Temple and Schur bounds for Ni₄Cr as a cubane with a dangling site

Sites 1, 2, 3, 4 are Ni²⁺ (s = 1); site 5 is Cr³⁺ (s = 3/2). H = Σ J Sᵢ·Sⱼ over 7 bonds (model values, cm⁻¹):
J = 16 on 1–2
J = 12 on 1–3, 2–3
J = 4 on 1–4, 3–4
J = 3 on 2–4
J = −3 on 4–5
Bound E(S), the lowest energy of total spin S, and find the ground state's spin.

Bounds are rounded outwards (lower ones down, upper ones up), and the squared elements w and the terms of Schur's sum are rounded up. Errors and differences come from the printed numbers.

With S(…) summing spins, H is H₀ = 16 S₁·S₂ + 12 S(1,2)·S₃ + 4 S(1,2,3)·S₄ plus V = −S₂·S₄ − 3 S₄·S₅. If S(1,2), S(1,2,3) and S(1,2,3,4) have spins a, b and c, H₀ has Kambe's levels ε = 2 a(a+1) + 4 b(b+1) + 2 c(c+1) − 48. Piece by piece,
  −S₂·S₄ ≥ −1×1 = −1
  −3 S₄·S₅ ≥ −3×1×(3/2) = −4.5
So V ≥ −1 − 4.5 = −5.5.

By Weyl, a sector's nth level is at least its nth ε − 5.5; ρ is this bound for n = 2. Its first Kambe state has ⟨H⟩ = η ≥ E, where each bond of V adds J × projection factors × the dot product of the groups it joins. V's squared elements w to other states follow from 6j symbols, and only nonzero ones are listed. Temple gives E ≥ η − Σw/(ρ − η) if η < ρ. The Schur complement gives E ≥ L if L < ρ and Σ w/(ε − 5.5 − L) ≤ η − L.

S = 5/2, 16 multiplets: (a, b, c) = (1, 0, 1) at ε = −40, (0, 1, 1) at −36, (1, 1, 1) at −32, (0, 1, 2) at −28, …
  η = −40 + 0 − 3×(3/2) = −44.5, and ρ = −41.5.
  To (0, 1, 1) at −36: w < 0.4445
  To (1, 1, 1) at −32: w < 0.3334
  To (2, 1, 1) at −24: w < 0.5556
  Temple: E ≥ −44.5 − 1.3335/3 ≥ −44.945.
  Schur: L = −44.721 works, as 0.4445/3.221 + 0.3334/7.221 + 0.5556/15.221 ≤ 0.1381 + 0.0462 + 0.0366 = 0.2209 ≤ 0.221.

S = 3/2, 18 multiplets: (a, b, c) = (0, 1, 0) at ε = −40, (1, 0, 1) at −40, (1, 1, 0) at −36, (0, 1, 1) at −36, …
  η = −40 + 0 + 0 = −40. The lowest ε is degenerate, so Weyl's E ≥ −45.5 stands.

S = 1/2, 12 multiplets: (a, b, c) = (1, 0, 1) at ε = −40, (0, 1, 1) at −36, (1, 1, 1) at −32, (0, 1, 2) at −28, …
  η = −40 + 0 − 3×(−5/2) = −32.5, and ρ = −41.5.
  To (0, 1, 1) at −36: w < 0.4445
  To (1, 1, 1) at −32: w < 0.3334
  To (2, 1, 1) at −24: w < 0.5556
  Temple fails, as η ≥ ρ.
  Schur: L = −41.55 works, as 0.4445/0.05 + 0.3334/4.05 + 0.5556/12.05 ≤ 8.89 + 0.0824 + 0.0462 = 9.0186 ≤ 9.05.

Diagonalization certifies −44.635291 ≤ E(5/2) ≤ −44.635290. Errors from that upper end, relative to η − E ≈ −44.5 + 44.63529 = 0.13529, with Schur and Ritz keeping the lowest Kambe states exactly:
  Weyl: ≥ −45.5 (639%)
  Temple: ≥ −44.945 (229%)
  1 state: ≥ −44.721 (63%), ≤ −44.5 (100%)
  2 states: ≥ −44.657 (16%), ≤ −44.570 (48%)
  3 states: ≥ −44.648 (9.4%), ≤ −44.595 (30%)
  6 states: ≥ −44.63551 (0.16%), ≤ −44.63442 (0.64%)
  10 states: ≥ −44.635292 (<0.01%), ≤ −44.635285 (<0.01%)
Second-order perturbation theory, −44.5 − 0.4445/4 − 0.3334/8 − 0.5556/16 ≈ −44.688, is too low by 39% of η − E.

For other spins Weyl gives E(7/2) ≥ −33.5 from (0, 1, 2), E(9/2) ≥ −1.5 from (1, 2, 3), E(11/2) ≥ 46.5 from (2, 3, 4). That leaves S = 3/2 and 5/2 open. With every sector diagonalized, E(5/2) ≤ −44.63529 and any other spin has E ≥ −43.0895, so 5/2 is lowest, by at least 1.54579 cm⁻¹.